Lower bounds from spin-reflection positivity for a C₁₁H₁₁ radical with one square in the Pariser–Parr–Pople model

The molecule is C₁₁H₁₁, with the SMILES [CH2]C1=CC(=C)C1=C(C=C)C=C. Its 11 carbons, numbered in that order, have one π orbital each, and the 11 bonds are 1–2–3–4–5, 6–7–8–9, 10–11, 2–6, 4–6 and 7–10. The Hamiltonian is H = −t Σ hᵢⱼ + U Σ nᵢ↑nᵢ↓ + Σ Vᵢⱼ(nᵢ − 1)(nⱼ − 1), where hᵢⱼ = Σσ (c†ᵢσ cⱼσ + h.c.) hops along a bond. Here t = 2.4 eV and U = 11.26 eV. The geometry is idealized as flat, with bonds of 1.4 Å, regular rings, radial bonds from the rings and 120° angles in the chains; 2–6–7–8, 6–7–8–9 and 6–7–10–11 are trans. The last sum has each pair of atoms once. At r Å apart, Vᵢⱼ is Ohno's form U/√(1 + (Ur/14.4)²) rounded to 0.01 eV, which at the shortest distances gives 7.59 eV at 1.40 Å, 6.11 eV at 1.98 Å and 5.25 eV at 2.425 Å.

E(M) is the lowest energy of this finite lattice model with 11 π electrons and Sᶻ = M, that is, with total spin at least M. We certify these energies and the spin gap.

Bounds are rounded outwards (lower ones down, upper ones up), unless marked ≈. Differences and percentages come from the printed numbers, and errors marked < are rounded up.

Atoms 1, 3, 5, 6, 8 and 10 form one sublattice, against five in the other, and we start from half the difference, M = 1/2. Exchange particles and holes for the down spins, with a sign on one sublattice. A state becomes a 462×462 matrix W, indexed by the occupations a of six up electrons and b of six down holes. H acts as L(W) = TW + WT + D∘W, where T is the spinless hopping, ∘ multiplies entries, and D(a, b) = ½Σᵢⱼ Vᵢⱼ(aᵢ − bᵢ)(aⱼ − bⱼ) with Vᵢᵢ = 11.26 eV. Moving one electron from atom 1 to 2 costs D = 11.26 − 7.59 = 3.67 eV. The matrix V has no eigenvalue below 1.64 eV, so the cross term −a·Vb is minus a Gram matrix.

Replacing a Hermitian W by |W| can't raise that term and changes no other, so some lowest state has W₀ ⪰ 0 (Lieb). If W ≻ 0 and L(W) ⪰ eW, then E(1/2) tr(W₀W) = tr(W₀L(W)) ≥ e tr(W₀W). This matrix form of Barta's bound needs only 462×462 factorizations for 213,444 amplitudes. The Hückel levels are ±5.794, ±4.157, ±2.400 (twice), ±0.994 and 0 eV. W = 1 has L(W) = 2T, so the lowest six give e ≈ 2×(−15.745) = −31.490 eV. The best determinant found gives −20.77599 eV and a converged Lanczos vector −22.27777 eV. Errors below are measured from the latter, as shares of the correlation energy between the two, 1.50178 eV.

The matrix exp(−βT) is a projected spin-density-wave state, and multiplying its entries by exp(−gD), a Jastrow factor, keeps it positive (β and g are in 1/eV). With tr W² = 1 and δ = 10⁻⁷ added to the diagonal, the largest e and the Rayleigh quotient bracket E(1/2) (a dash is below −100):

β | g = 0 | g = 0.02 | g = 0.05 | g = 0.07 | g = 0.1
0.3 | [−33, −20.0] | [−24.8, −19.7] | [−24.2, −19.2] | [−24.5, −18.7] | [−25.0, −17.8]
0.5 | [–, −20.9] | [−68, −21.2] | [−25.2, −21.33] | [−23.25, −21.2] | [−23.9, −20.8]
0.7 | [–, −20.8] | [–, −21.34] | [−39, −21.75] | [−26.0, −21.83] | [−24.0, −21.68]
1.5 | [–, −20.1] | [–, −20.8] | [−64, −21.63] | [−46, −21.92] | [−34, −22.07]
3 | [–, −19.8] | [–, −20.6] | [–, −21.49] | [–, −21.82] | [–, −22.02]
10 | [–, −19.8] | [–, −20.6] | [–, −21.46] | [–, −21.80] | [–, −22.00]

The best lower bound here, at β = 0.5 and g = 0.07, errs by 65%, and the best upper bound, at β = 1.5 and g = 0.1, by 14%. The latter state's own lower bound is worse than that of W = 1. Lanczos vectors grown from W = 1 needn't be positive, so δ is tuned for their lower bounds.

steps | least eigenvalue of W | δ | E(1/2) ≥ | error | E(1/2) ≤ | error
4 | −0.04 | 0.1 | −26.43 | 276% | −18.216 | 270%
8 | −0.01 | 0.1 | −23.81 | 102% | −21.726 | 37%
12 | −0.01 | 0.1 | −25.93 | 243% | −22.180 | 6.5%
16 | −0.004 | 0.03 | −25.82 | 236% | −22.264 | 0.92%
24 | −2×10⁻⁴ | 0.001 | −23.24 | 64% | −22.27737 | 0.027%
32 | −5×10⁻⁵ | 3×10⁻⁴ | −22.40 | 8.1% | −22.27777 | <0.0007%

After 95 Lanczos steps, W's eigenvalues begin 0.892, 0.248, 0.188, 0.172 and 0.144, and three of the 462 are below 10⁻⁷. With δ = 10⁻⁹ it proves −22.27778 ≤ E(1/2) ≤ −22.27777 eV, in 2.5 s. Other sectors go the same way.

M | size of W | free electrons | E(M) ≥ | E(M) ≤ | E(M) − E(M − 1)
1/2 | 462 | −31.490 | −22.2778 | −22.2777 | –
3/2 | 330 | −29.502 | −20.9312 | −20.9311 | [1.3465, 1.3467]
5/2 | 165 | −24.702 | −17.5545 | −17.5544 | [3.3766, 3.3768]
7/2 | 55 | −19.902 | −14.0774 | −14.0773 | [3.4770, 3.4772]
9/2 | 11 | −11.588 | −8.1766 | −8.1765 | [5.9007, 5.9009]
11/2 | 1 | 0.000 | 0.0000 | 0.0000 | [8.1765, 8.1766]

So the ground state is a doublet, and the lowest state of higher spin is 1.3465 to 1.3467 eV above it, against 1.988 eV for free electrons.